Second-order bounds on the dipole moment μ_z of oxygen difluoride

Oxygen difluoride, OF₂, lies in the yz plane, with z pointing from O along the bisector of its two equal bonds. It has O–F = 1.40 Å and ∠FOF = 104°. Ĥ is the Coulomb Hamiltonian of 20 electrons (6 more are frozen) in 12 orbitals: 3a₁² 2b₂² 4a₁² 1b₁² 5a₁² 3b₂² 1a₂² 4b₂² 6a₁² 2b₁² of Hartree–Fock (RHF) in cc-pVDZ, and the 2 virtual combinations closest to the STO-3G space. Its rounded integrals define a finite-basis problem, not the continuum one. Energies are in Eh, with totals counted from E(RHF) = −273.464 Eh. The Fock levels are 3a₁ −1.761 (69% on F), 2b₂ −1.642 (94% on F), 4a₁ −1.287 (60% on O), 1b₁ −0.819 (59% on F), 5a₁ −0.801 (74% on F), 3b₂ −0.799 (69% on F), 1a₂ −0.721 (100% on F), 4b₂ −0.677 (96% on F), 6a₁ −0.649 (65% on F), 2b₁ −0.578 (60% on O), 7a₁ 0.188 (51% on F) and 5b₂ 0.235 (59% on O). Percentages are uncertified weights of orbitals on sets of like atoms and, below, of vectors in excitations i → a of the RHF determinant (only the largest are listed).

ψ is the lowest of 480 ¹A₁ states (in C₂v), and A is the dipole moment μ_z, Σqz over all charges q, about the centre of nuclear charge (in D). Operators are projected on these states. Enclose ⟨A⟩ in ψ with a width quadratic in the error of the trial states φ: the normalized Møller–Plesset wavefunctions through a given order. A sharp floor under the second level may be used. Bounds are rounded outwards. Widths are taken from the printed bounds; other table entries, intermediate steps and diagnostics use unrounded values.

As exceptions, shares of the width and ratios quoted in the text come from the printed numbers. The bound s on the sine of φ's angle to ψ is rounded up.

The one-electron matrix of A has the rounded eigenvalues −2.77, −2.73, −1.35, −1.3, −1.25 (×2), 0.12, 0.14, 1.38, 2.88, 2.96, 4.52, and the frozen electrons add 0.64. Filling the unrounded ones from either end with 10 pairs gives A₋ = −11.7 ≤ A ≤ A₊ = 14.4. The second ¹A₁ level (34% 4b₂ → 5b₂), rounded down, is β = 0.187. A verified Cholesky factorization of Ĥ − β plus a rank-one term proves that only ψ lies below it (this step needs the whole matrix, and is not timed below). Let E and a be the means in φ, r = (Ĥ − E)φ, σ = ‖r‖ and f = (A − a)φ. By Temple and Eckart, the sine of φ's angle to ψ is at most s = σ/√(σ² + (β − E)²).

For x ⊥ φ, subtracting [Ĥ, |x⟩⟨φ| − |φ⟩⟨x|] from A leaves ⟨A⟩ unchanged since ψ is an eigenstate (the hypervirial theorem). In φ, the mean becomes a′ = a − 2⟨r, x⟩ and the spread ρ = ‖f − Kx‖, where K is Ĥ − E projected off φ. Splitting ψ along and across φ then puts ⟨A⟩ between a′ ∓ 2sρ + s²(A∓ − a′ ∓ 2σ‖x‖), and solving Kx ≈ f removes the term linear in s.

Order 4 has E = −0.1282 and σ = 0.02043, so s = 0.02043/√(0.02043² + 0.3152²) ≈ 0.0647. It has a = −0.297, ‖f‖ = 3.085 and ⟨r, f⟩ = 0.000524. On f, K has mean 0.83368 and root mean square 0.84799, so the best multiple is x = (0.83368/0.84799²) f = 1.16 f, with ρ = 3.085×√(1 − (0.83368/0.84799)²) ≈ 0.564. With x minimizing ρ among m vectors f, Kf, …:
m | ms | ρ | ‖x‖ | a′ | 2sρ | lower | upper
0 | – | 3.08 | 0 | −0.297 | 0.399 | −0.75 | 0.17
1 | 0.5 | 0.564 | 3.58 | −0.298 | 0.0730 | −0.42 | −0.16
2 | 2 | 0.344 | 3.71 | −0.296 | 0.0445 | −0.39 | −0.18
4 | 4 | 0.155 | 3.82 | −0.298 | 0.0201 | −0.37 | −0.21
8 | 6 | 0.0241 | 3.89 | −0.301 | 0.00311 | −0.36 | −0.23
16 | 9 | 0.000860 | 3.89 | −0.301 | 0.000111 | −0.35 | −0.23
32 | 12 | 1.94×10⁻⁷ | 3.89 | −0.301 | 2.51×10⁻⁸ | −0.35 | −0.23

At m = 8 the bounds are −0.301 − 0.00311 − 0.00418×(11.40 + 0.16) and −0.301 + 0.00311 + 0.00418×(14.70 + 0.16). The two terms in ρ are then 4.8% of the width, against 87% at m = 0. The last x is 32% 6a₁ → 7a₁, 30% 3b₂ → 5b₂ and 18% 5a₁ → 7a₁, and its largest contributions to a′ − a are −0.0037 (6a₁ → 7a₁), −0.0033 (5a₁ → 7a₁) and 0.0024 (3b₂ → 5b₂).

Diagonalization gives −0.3006, from which these errors are counted. Each row uses the first m within 15% of its best width (before clipping to A's range), and the last column divides its width by 0.118, the distance from RHF's −0.419 to the uncertified true −0.301 (A₋ or A₊ marks a bound no better than that):
φ | dimension | σ | s | error of a | of the last a′ | width at m = 0 | m used | lower | upper | relative width
RHF | 1 | 0.441 | 0.921 | −0.12 | −0.023 | 26 | 1 | A₋ | A₊ | 220
order 1 | 76 | 0.159 | 0.473 | −0.083 | −0.0034 | 12 | 2 | −3.6 | 3.8 | 63
order 2 | 480 | 0.0738 | 0.231 | 0.0085 | −0.0024 | 4.4 | 4 | −1.1 | 0.7 | 15
order 3 | 480 | 0.0373 | 0.118 | 0.0064 | −0.00052 | 1.9 | 8 | −0.47 | −0.08 | 3.3
order 4 | 480 | 0.0204 | 0.0647 | 0.0040 | −0.00013 | 0.92 | 8 | −0.36 | −0.23 | 1.1
order 6 | 480 | 0.00866 | 0.0275 | 0.0011 | −2.8×10⁻⁵ | 0.37 | 8 | −0.311 | −0.288 | 0.19
order 8 | 480 | 0.00481 | 0.0153 | 0.00041 | −8.6×10⁻⁶ | 0.20 | 16 | −0.3034 | −0.2971 | 0.053

From order 1 to order 8, s falls 31-fold, the plain width 60-fold and the corrected one 1200-fold. The RHF value, −0.41866, is first excluded by order 4, and order 8 proves that correlation in this space raises ⟨A⟩ by 0.1152 to 0.1216 D. ⟨A⟩ is negative, as order 3 is the first to prove. Of the uncertified shift, 0.118, changes of occupation (chiefly 3b₂ −0.060, 4b₂ −0.026, 6a₁ −0.062, 7a₁ +0.100 and 5b₂ +0.090) supply 0.188. The other −0.070 is off-diagonal, A_pq times the density matrix, with its largest terms from 3b₂–5b₂ (2×1.87×0.0415 ≈ 0.16), 6a₁–7a₁ (2×1.32×(−0.0390) ≈ −0.10) and 5a₁–6a₁ (2×1.40×(−0.0326) ≈ −0.091).

Changing ∠FOF from 104°, with new orbitals, order 8 gives:
∠FOF | RHF | range | s | m | ρ | a′ | lower | upper
90° | −0.6 | [−12.8, 15.7] | 0.0096 | 16 | 0.00030 | −0.4344 | −0.4355 | −0.4328
120° | −0.15 | [−10.2, 12.8] | 0.027 | 16 | 0.0010 | −0.105 | −0.113 | −0.096
140° | 0.18 | [−8.2, 10.5] | 0.052 | 16 | 0.0017 | 0.122 | 0.099 | 0.150
160° | 0.44 | [−6.6, 8.1] | 0.13 | 16 | 0.0085 | 0.25 | 0.14 | 0.37

So ⟨A⟩ rises at each step up to 140°, and it has opposite signs at 120° and 140°.